Ground-state bootstrap of an anharmonic well in a magnetic field

A spinless particle of unit mass and charge moves in ℝ², with ħ = 1, in a uniform field B = 2 across the plane. H = ½(p − A)² + V, with A = ½B(−y, x) and
  V = 0.1x⁴ + 2y² + 0.1y⁴ − 0.25y.
Bound the ground energy E₀ on both sides.

Bounds, including those on V and trial energies, are rounded outwards (lower ones down, upper ones up). Widths, growth factors and percentages come from the printed numbers, and keep two significant digits.

Expanded,
  H = 0.5p_x² + 0.5p_y² − xp_y + yp_x + 0.1x⁴ + 0.1y⁴ + 0.5x² + 2.5y² − 0.25y.
Means are averaged over the symmetry x → −x with complex conjugation. The equations of motion are
  i[H, x] = p_x + y
  i[H, y] = p_y − x
  i[H, p_x] = p_y − 0.4x³ − x
  i[H, p_y] = −p_x − 0.4y³ − 5y + 0.25
and stationarity gives
  O = x: ⟨p_x⟩ + ⟨y⟩ = 0
  O = p_y: −⟨p_x⟩ − 0.4⟨y³⟩ − 5⟨y⟩ + 0.25 = 0
  O = xy: ⟨xp_y⟩ + ⟨yp_x⟩ − ⟨x²⟩ + ⟨y²⟩ = 0
  O = xp_x: ⟨p_x²⟩ + ⟨xp_y⟩ + ⟨yp_x⟩ − 0.4⟨x⁴⟩ − ⟨x²⟩ = 0
  O = yp_y: ⟨p_y²⟩ − ⟨xp_y⟩ − ⟨yp_x⟩ − 0.4⟨y⁴⟩ − 5⟨y²⟩ + 0.25⟨y⟩ = 0
No operator lowers the ground energy, so ⟨O†[H, O]⟩ ≥ 0:
  O = x − iy: −⟨xp_y⟩ + ⟨yp_x⟩ + ⟨x²⟩ + ⟨y²⟩ + 1 ≥ 0
  O = p_x + ip_y: −⟨p_x²⟩ − ⟨p_y²⟩ + 0.4⟨x³p_y⟩ − 0.4⟨y³p_x⟩ + ⟨xp_y⟩ − 5⟨yp_x⟩ + 0.25⟨p_x⟩ + 0.6⟨x²⟩ + 0.6⟨y²⟩ + 3 ≥ 0
  O = p_x − ip_y: ⟨p_x²⟩ + ⟨p_y²⟩ − 0.4⟨x³p_y⟩ + 0.4⟨y³p_x⟩ − ⟨xp_y⟩ + 5⟨yp_x⟩ − 0.25⟨p_x⟩ + 0.6⟨x²⟩ + 0.6⟨y²⟩ + 3 ≥ 0
  O = p_x − ix: −⟨p_x²⟩ + ⟨xp_y⟩ − ⟨yp_x⟩ − 0.4⟨x⁴⟩ − 0.4⟨x²⟩ + 1 ≥ 0
  O = p_y − iy: −⟨p_y²⟩ + ⟨xp_y⟩ − ⟨yp_x⟩ − 0.4⟨y⁴⟩ − 4.4⟨y²⟩ + 0.25⟨y⟩ + 3 ≥ 0

The lowest Landau level and V ≥ −0.008, which a sum of squares proves, give E₀ ≥ 0.992. With mixed moments, H equals 1.55 + v†Gv, where the positive pivots of G's Gaussian elimination show that it is a sum of squares:
  v = (ip_y, p_x, y², x², y, ix, 1), G = [0.5, 0.31, 0.005, 0, 1.1, −0.5, −0.048; 0.31, 0.5, 0, 0, 0.5, −0.52, 0; 0.005, 0, 0.1, 0, 0, −0.003, −0.02; 0, 0, 0, 0.1, 0, 0, −0.073; 1.1, 0.5, 0, 0, 2.54, −0.98, −0.12; −0.5, −0.52, −0.003, 0, −0.98, 0.646, 0.028; −0.048, 0, −0.02, −0.073, −0.12, 0.028, 0.07], pivots ≈ 0.50, 0.31, 0.10, 0.10, 0.011, 0.0011, 0.0052
So E₀ ≥ 1.55.

By themselves, squares O†O with O above weight 2 add nothing, since their leading terms can't cancel. They count in the rows that impose both ⟨O†O⟩ ≥ 0 and ⟨O†[H, O]⟩ ≥ 0. The weights are 1 for x and y and 2 for each momentum. The table has the least and greatest ⟨H⟩ that the constraints allow, for all O up to a weight, from exactly checked semidefinite duals. The width between them is relative to E₀ − min V ≈ 1.64.

constraints | free moments | lower | upper | width | seconds
squares only | 16 | 1.559 | none | — | 0.02
both, weight 2 | 13 | 1.559 | 1.76 | 0.12 | 0.04
both, weight 3 | 27 | 1.63532 | 1.6433 | 0.0049 | 0.1
both, weight 4 | 43 | 1.6359495 | 1.635976 | 1.6×10⁻⁵ | 0.5
both, weight 5 | 70 | 1.63595150 | 1.63595152 | 1.2×10⁻⁸ | 3

A trial state with 46 oscillator states a mode gives E₀ ≤ 1.63595151. With constraints left out at weight 3, each bound's distance from the opposite end of the best interval, [1.63595150, 1.63595151], grows by the factor in brackets:

restriction | lower | upper
momenta appear in no product | 1.6330 (×4.7) | 1.76 (×17)
no O above weight 2 mixes variables | 1.6347 (×2.0) | 1.6451 (×1.2)
⟨O†[H, O]⟩ ≥ 0 only to weight 2, stationarity kept | 1.559 (×120) | 1.76 (×17)
⟨O†O⟩ only to weight 2 | 1.592 (×70) | 1.76 (×17)

With ⟨H⟩ at most the trial state's energy, the constraints bound other means, beside uncertified values.

mean of | certified at weight 3 | an optimum with squares only
L = xp_y − yp_x | [0.1608, 0.1680] | 0.31
x² + y² | [0.7383, 0.7459] | 0.93
y | [0.05898, 0.05902] | 0.059
x² − y² | [0.3351, 0.3428] | 0.53
(x² + y²)² | [1.1324, 1.1397] | 0.86

The trial states (x + iy)ᵐ exp(−(x² + y²)/4v) have energies
  m = 0: 0.25/v + 3v + 0.6v² ≤ 1.780 at v = 0.27
  m = 1: 0.5/v − 1 + 6v + 1.8v² ≤ 2.604 at v = 0.27
At B = 0, weight 3 and a trial state put the ground energy in [1.31984, 1.32077], so the diamagnetic shift is in [0.315181, 0.316112]. Keeping the zero-field state adds B²⟨x² + y²⟩/8 ≈ 0.432, which is 37% above the shift's upper bound. In other fields, at weight 3:

B | E₀ | ⟨xp_y − yp_x⟩
1 | [1.404, 1.415] | [0.075, 0.092]
3 | [1.9667, 1.9728] | [0.211, 0.251]
4 | [2.3590, 2.3639] | [0.269, 0.320]